Replacing the long-range repulsion in 2-vinylnaphthalene by a short-range lower bound

The molecule is C₁₂H₁₀, with the SMILES C=Cc1ccc2ccccc2c1. Its 12 carbons, numbered in that order, have one π orbital each, and the 13 bonds are 1–2–…–12, 3–12 and 6–11. The Hamiltonian is H = −Σ tᵢⱼhᵢⱼ + U Σ nᵢ↑nᵢ↓ + Σ Vᵢⱼ(nᵢ − 1)(nⱼ − 1), where hᵢⱼ = Σσ (c†ᵢσ cⱼσ + h.c.) hops along a bond. The hopping tᵢⱼ is 2.6 eV on 1–2, 2.2 eV on 2–3, and 2.4 eV on the other bonds, with U = 11.26 eV. The geometry is idealized as flat, with bonds of 1.4 Å, regular rings, radial bonds from the rings and 120° angles in the chains; 1–2–3–12 is trans. The last sum has each pair of atoms once. At r Å apart, Vᵢⱼ is Ohno's form U/√(1 + (Ur/14.4)²) rounded to 0.01 eV, which at the shortest distances gives 7.59 eV at 1.40 Å, 5.25 eV at 2.425 Å and 4.68 eV at 2.80 Å.

E₀ is the lowest energy of this finite Pariser–Parr–Pople model with 12 π electrons. How much of the repulsion can a short-range model keep, while staying below it as an operator?

Bounds are rounded outwards (lower ones down, upper ones up), and the uniform repulsion W is rounded down. Errors come from the printed numbers.

Up to one-body terms the repulsion is ½Σᵢⱼ Vᵢⱼnᵢnⱼ, with Vᵢᵢ = U. Some of its rows are:
atom 1: 11.26, 7.59, 5.25, 4.68, 3.28, 2.77, 2.20, 1.92, 1.95, 2.31, 2.87, 3.67
atom 2: 7.59, 11.26, 7.59, 5.25, 3.67, 3.28, 2.51, 2.20, 2.31, 2.87, 3.67, 5.25
atom 3: 5.25, 7.59, 11.26, 7.59, 5.25, 4.68, 3.28, 2.77, 2.87, 3.67, 5.25, 7.59
atom 4: 4.68, 5.25, 7.59, 11.26, 7.59, 5.25, 3.67, 2.87, 2.77, 3.28, 4.68, 5.25
atom 5: 3.28, 3.67, 5.25, 7.59, 11.26, 7.59, 5.25, 3.67, 3.28, 3.67, 5.25, 4.68
atom 6: 2.77, 3.28, 4.68, 5.25, 7.59, 11.26, 7.59, 5.25, 4.68, 5.25, 7.59, 5.25

Put xᵢ = nᵢ − 1, so that Σxᵢ = 0; all eigenvalues below are on such neutral vectors. If V − W is positive semidefinite on them, dropping ½x·(V − W)x can only lower the energy. This is Onsager's argument, and it leaves the repulsion W and a one-body potential. The simpler model's ground state, tried in the full H, also gives an upper bound. A uniform on-site W can be as large as V's least eigenvalue, 1.626 eV, whose charge pattern is (0.05, −0.11, 0.31, −0.25, 0.28, −0.49, 0.25, −0.19, 0.19, −0.24, 0.48, −0.29). With W = 1.62 eV, the dropped term's mean in H's numerical ground state is spread over V's eigenvectors as follows.

eigenvalue v | ⟨x²⟩ along it | ½(v − 1.62)⟨x²⟩
1.626 | 0.8857 | 0.003
2.016 | 0.7237 | 0.143
2.607 | 0.6007 | 0.296
2.768 | 0.5687 | 0.326
3.349 | 0.5184 | 0.448
3.675 | 0.5500 | 0.565
6.264 | 0.2826 | 0.656
6.748 | 0.2418 | 0.620
10.636 | 0.1790 | 0.807
11.976 | 0.1259 | 0.652
20.766 | 0.0619 | 0.593

A small semidefinite program then chooses, for each of three ranges, a W that is positive semidefinite on neutral vectors and makes that mean nearly least, and V − W ⪰ 0 is checked exactly after rounding. The longest-ranged W is not shown. The table has each entry where some W isn't 0.

atom or pair | V | W on-site | W up to one bond
1 | 11.26 | 4.30 | 7.16
2 | 11.26 | 2.19 | 5.37
3 | 11.26 | 0.11 | 3.20
4 | 11.26 | 1.63 | 4.42
5 | 11.26 | 3.07 | 5.05
6 | 11.26 | 0.30 | 3.50
7 | 11.26 | 3.10 | 3.42
8 | 11.26 | 1.44 | 5.57
9 | 11.26 | 1.82 | 5.21
10 | 11.26 | 2.89 | 3.33
11 | 11.26 | 0.19 | 4.10
12 | 11.26 | 3.78 | 4.01
1–2 | 7.59 | 0 | 2.95
2–3 | 7.59 | 0 | 1.10
3–4 | 7.59 | 0 | 0.87
3–12 | 7.59 | 0 | 0.80
4–5 | 7.59 | 0 | 1.77
5–6 | 7.59 | 0 | 1.12
6–7 | 7.59 | 0 | 0.71
6–11 | 7.59 | 0 | 1.24
7–8 | 7.59 | 0 | 1.47
8–9 | 7.59 | 0 | 2.19
9–10 | 7.59 | 0 | 1.24
10–11 | 7.59 | 0 | 0.94
11–12 | 7.59 | 0 | 1.32

Each interacting model's energy is certified by Barta's inequality in Lieb's cone of spin-reflection-positive states, in about 4.4 s. The best determinant found gives −26.628 eV, which is 1.718 eV above the last row's upper bound. Errors are measured from that bound, as shares of this correlation energy.

W | largest eigenvalue of V − W | dropped term's mean in H's state | Σ⟨nᵢ↑nᵢ↓⟩ in the simpler model | E₀ ≥ | E₀ ≤ | lower bound's error
none (Hartree) | 20.77 | 8.948 | 3.00 | −38.879 | −26.542 | 613%
uniform on-site | 19.15 | 5.109 | 2.72 | −34.250 | −27.345 | 344%
on-site | 18.73 | 4.224 | 2.60 | −33.232 | −27.501 | 284%
up to one bond | 13.32 | 1.841 | 2.49 | −30.352 | −28.150 | 117%
up to two bonds | 9.71 | 0.796 | 2.42 | −29.192 | −28.288 | 49%
all of V | 0.00 | 0.000 | 2.37 | −28.347 | −28.346 | –

Cutting V off in the fluctuations x, while keeping the one-body potential, isn't safe. Taking U alone or U and the bonds' Vᵢⱼ as W leaves least eigenvalues of −9.63 and −11.92 eV in V − W, and gives energies of about −16.118 and −41.962 eV, the first of which is above E₀.